Intensity-dependent Rabi model: lowest level of a sector

A doublet (σz = ±1, σ₊ = σ₋† = |↑⟩⟨↓|) couples to an untruncated oscillator a. In units of a's quantum,
H = a†a + 0.1σz + 0.2(a√(a†a) + √(a†a)a†)(σ₊ + σ₋).
Enclose the lowest energy E among the states that H connects to |0,↓⟩ (no quanta).

Bounds are rounded outwards (lower ones down, upper ones up). Gaps, misses and percentage errors come from the printed numbers.

a√(a†a)σ₊ annihilates |0,↓⟩, and √(a†a)a†σ₊ and √(a†a)a†σ₋ alternately generate |0,↓⟩, |1,↑⟩, |2,↓⟩, |3,↑⟩, |4,↓⟩, …. In this chain d(n) = ⟨n|H|n⟩ and β(n) = ⟨n−1|H|n⟩², counting sites from 0.
|2j,↓⟩: d(2j) = 2j − 0.1, β(2j) = 0.04(2j)².
|2j+1,↑⟩: d(2j+1) = (2j+1) + 0.1 = 2j + 1.1, β(2j+1) = 0.04(2j+1)².
Thus d = −0.1, 1.1, 1.9, 3.1, 3.9, 5.1, 5.9, 7.1, … and β = 0, 0.04, 0.16, 0.36, 0.64, 1, 1.44, 1.96, ….

For any weight q > 0, a link can lower the energy by at most qψ(n)² + (β/q)ψ(n−1)², by a completed square. So H ≥ diag R, with R(n) = d(n) − q(n) − β(n+1)/q(n+1) and q(0) = 0. The weights q(2j) = 0.8(2j) and q(2j+1) = 0.8(2j+1) give
R(2j) = 2j − 0.1 − 0.8(2j) − 0.05(2j+1) = 0.3j − 0.15,
R(2j+1) = 2j + 1.1 − 0.8(2j+1) − 0.05(2j+2) = 0.3j + 0.2.
So R = −0.15, 0.2, 0.15, 0.5, 0.45, … and E ≥ R(0) = −0.15.

Now keep sites 0 to 3 exact. Beyond site 3, R(n) ≥ R(4) = 0.45 ≥ x = −0.1349, so there the pivots of H − x, eliminated inwards by p(n) = d(n) − x − β(n+1)/p(n+1), are at least q(n). From q(4) = 3.2, rounding down:
p(3): 3.2349 − 0.64/3.2 → 3.0349
p(2): 2.0349 − 0.36/3.0349 → 1.9162
p(1): 1.2349 − 0.16/1.9162 → 1.1514
p(0): 0.0349 − 0.04/1.1514 → 0.0001
All are positive, so E ≥ −0.1349. The state ψ = (100, −17, 4, −1) has Σψ² = 10306 and Σdψ² = −1000 + 317.9 + 30.4 + 3.1 = −648.6, and the links subtract 2(1700√0.04 + 68√0.16 + 4√0.36) ≥ 739.2, so ⟨H⟩ ≤ (−648.6 − 739.2)/10306 ≤ −0.1346.

The coupling lowers the level by S = d(0) − E ≈ 0.0347. Each row is a separate certificate, whose pivots keep more digits than the worked ones.
last site kept | lower (pivots) | upper (chain cut there) | gap/S | time
1 | −0.1353 | −0.1324 | 0.084 | 4 ms
2 | −0.13479 | −0.13460 | 0.0055 | 3 ms
3 | −0.1347451 | −0.1347357 | 2.7e-4 | 3 ms
4 | −0.13474354 | −0.13474302 | 1.5e-5 | 5 ms
5 | −0.134743431 | −0.134743405 | 7.5e-7 | 3 ms

The bound −0.15 misses by 44% of S, of which 70% is ⟨R⟩ − R(0) and 30% the dropped squares. Uncertified, ⟨a†a⟩ ≈ 0.0320 and ⟨σz⟩ ≈ −0.941.

Second-order perturbation theory about site 0 gives −0.1 − 0.04/1.2 ≈ −0.13333, which is too high by 4.1% of S. Fourth order adds (0.04/1.2²)(0.04/1.2 − 0.16/2) ≈ −0.00130, and the sum, −0.13463, is too high by 0.33% of S. Without the odd links (rotating-wave approximation) the lowest level is the unpaired |0,↓⟩, at −0.1, which is too high by 100% of S.

With the couplings scaled by λ, new round weights, and the miss and S taken from each row's upper bound:
λ | bound from the least R | E | its miss/S
0.25 | −0.10313 | [−0.10209, −0.10208] | 50%
0.5 | −0.11250 | [−0.10842, −0.10841] | 49%
1.5 | −0.2000 | [−0.1831, −0.1830] | 20%
2 | −0.3000 | [−0.2656, −0.2655] | 21%